A band-filling lower bound for the infinite-U Hubbard model on the square tube at n = 3/4

Spin-½ electrons move on an infinite one-dimensional lattice with sites A, B, C and D in each cell, and the operators c are projected so that no site is doubly occupied. Each cell's bonds, with the far end's cell offset in brackets, are of two types:
  α (legs): A–A(1), B–B(1), C–C(1), D–D(1), with t = 1
  β (rungs): A–B, A–D, B–C, C–D, with t = 0.5
Each site has four bonds.

  H = −Σ_bonds t T_ij,

with T_ij = Σ_σ (c†_iσ c_jσ + h.c.) and n_i = n_i↑ + n_i↓. There are n = 3/4 electrons per site, or 3 per cell, and e is the ground-state energy per site. How well does Pauli's principle for the projected operators bound e?

Bounds are rounded outwards (lower ones down, upper ones up), and a tiny safety margin can shift even round values. Gaps and percentages come from the printed numbers.

All sites are equivalent, so a ground state averaged over lattice symmetries and spin rotations has ⟨n_iσ⟩ = 3/8. The projected operators obey {c_iσ, c†_jσ} = δ_ij (1 − n_i,−σ), so a level ε of the hopping matrix holds at most 5/8 of an electron of each spin. For any μ,
  e ≥ 0.75μ + 2 avg f(ε), with f = min(0, τ) and τ = (5/8)(ε − μ),
where avg is the mean over the levels.

At wave number k the levels solve ε⁴ + (8 cos k)ε³ + (11 + 12 cos 2k)ε² + (20 cos k + 8 cos 3k)ε + 4 + 6 cos 2k + 2 cos 4k = 0. Let w sum the products of t over the walks of j steps from A to each site. By j:
    1: 1 on A(−1), A(1); 0.5 on B, D. Σw² = 2.5.
    2: 2.5 on A; 1 on A(−2), B(−1), D(−1), B(1), D(1), A(2); 0.5 on C. Σw² = 12.5.
    3: 4.5 on A(−1), A(1); 3.5 on B, D; 1.5 on B(−2), D(−2), C(−1), C(1), B(2), D(2); 1 on A(−3), A(3). Σw² = 80.5.
    4: 12.5 on A; 8 on B(−1), D(−1), B(1), D(1); 7 on A(−2), A(2); 6.5 on C; 3 on C(−2), C(2); 2 on B(−3), D(−3), B(3), D(3); 1 on A(−4), A(4). Σw² = 588.5.
    5: 27.5 on A(−1), A(1); 25.5 on B, D; 17.5 on C(−1), C(1); 15 on B(−2), D(−2), B(2), D(2); 10 on A(−3), A(3); 5 on C(−3), C(3); 2.5 on B(−4), D(−4), B(4), D(4); 1 on A(−5), A(5). Σw² = 4602.5.
    6: 80.5 on A; 63 on 4 sites; 60.5 on C; 52.5 on A(−2), A(2); 37.5 on C(−2), C(2); 25 on 4 sites; 13.5 on A(−4), A(4); 7.5 on C(−4), C(4); 3 on 4 sites; 1 on A(−6), A(6). Σw² = 37356.5.
The moment M_j = avg ε^j is (−1)^j w at the start, and M_2j = Σw². So M_2 = 2.5, M_4 = 12.5, M_6 = 80.5 and M_8 = 588.5, and odd ones vanish.

A site's |t| add up to 3, so x = ε/3 lies in [−1, 1], and any polynomial p(x) ≤ f there gives a bound. It suffices that p ≤ 0 and p ≤ τ, which exact root isolation confirms. The mean of x^j is M_j/3^j, shown rounded where it is long.
  μ = 0.3: τ = 0.625ε − 0.1875, p = −0.874x² + 1.112x − 0.355, and 0.225 + 2(−0.355 − 0.874 × 5/18) gives e ≥ −0.9706.
  μ = 0.3: τ = 0.625ε − 0.1875, p = 0.535x⁴ − 0.153x³ − 1.278x² + 1.184x − 0.289, and 0.225 + 2(−0.289 − 1.278 × 5/18 + 0.535 × 25/162) gives e ≥ −0.8979.
  μ = 0.7: τ = 0.625ε − 0.4375, p = 0.339x⁶ + 0.734x⁵ − 0.119x⁴ − 1.212x³ − 0.922x² + 1.637x − 0.459, and 0.525 + 2(−0.459 − 0.922 × 5/18 − 0.119 × 25/162 + 0.339 × 0.11043) gives e ≥ −0.8671.
For the last, with each entry rounded from its exact value:
ε | τ | f | p
−3 | −2.313 | −2.313 | −2.320
−2.25 | −1.844 | −1.844 | −1.846
−1.5 | −1.375 | −1.375 | −1.382
−0.75 | −0.906 | −0.906 | −0.908
0 | −0.438 | −0.438 | −0.459
0.75 | 0.031 | 0 | −0.126
1.5 | 0.500 | 0 | −0.002
2.25 | 0.969 | 0 | −0.064
3 | 1.438 | 0 | −0.002

Upper bounds come from trial states. Uncorrelated sites, filled at random, have energy 0. A Fermi sea with one fixed spin direction on each site (a net spin of 0.38 per site) gives e ≤ −0.5117. Matrix-product states of bond dimension 16, 40 and 100 give e ≤ −0.4717, −0.4939 and −0.5018. A gap is the distance from a lower bound to −0.5117, relative to the energy 0.5117 gained over the uncorrelated sites.

Higher degrees use longer walks:
highest degree allowed | μ | lower bound | gap | seconds
2 | 0.3 | −0.9706 | 90% | 0.1
4 | 0.3 | −0.8979 | 75% | <0.1
6 | 0.7 | −0.8671 | 69% | 0.1
8 | 0.65 | −0.8445 | 65% | 0.1
12 | 0.57 | −0.8258 | 61% | 0.2
16 | 0.55 | −0.8196 | 60% | 0.3
24 | 0.58 | −0.8154 | 59% | 0.5

Without the projection, the degree-24 bound on the free band is −1.2728, a gap of 149%. The table's last row closes 60% of that.

Anderson's bound instead spreads one cell of H − μN over equivalent terms of an operator h on the sites A0 B0 A1 B1 A2 B2, numbered from 1, and takes its lowest level over all particle numbers. Sites are named by position, so B1 is site B of cell 1. The best weights, at μ = 1.65, round to
  h = −4(T_13 + T_24 + T_35 + T_46)/4 − 0.82(T_12 + T_56)/2 − 1.18 T_34 − 2.72(n_1 + n_2 + n_5 + n_6)/4 − 3.88(n_3 + n_4)/2.
With 0, 1, 2, … electrons the lowest levels are about 0.00, −3.85, −6.14, −7.00, −7.522, −7.520, −6.60. The proved minimum gives e ≥ [−7.5220 + 1.65 × 3]/4 = −0.6430. A separate certificate, not shown, has less rounded coefficients, and its own minimum over all particle numbers gives −0.6428.
Below, n varies, and new upper bounds are from mean-field states.
n | no projection | degree 24 | cluster | upper bound
1/8 | −0.3512 | −0.3479 | −0.3751 | −0.3036
1/4 | −0.6131 | −0.5959 | −0.6689 | −0.5117
1/2 | −1.0287 | −0.9061 | −0.8730 | −0.6773
3/4 | −1.2728 | −0.8154 | −0.6428 | −0.5117
7/8 | −1.3392 | −0.5352 | −0.3751 | −0.3036
The cluster beats the degree-24 bound at n = 1/2, 3/4 and 7/8.

Result: −0.6428 ≤ e ≤ −0.5117, a gap of 26%. The lower bound comes from the separate certificate for the cluster.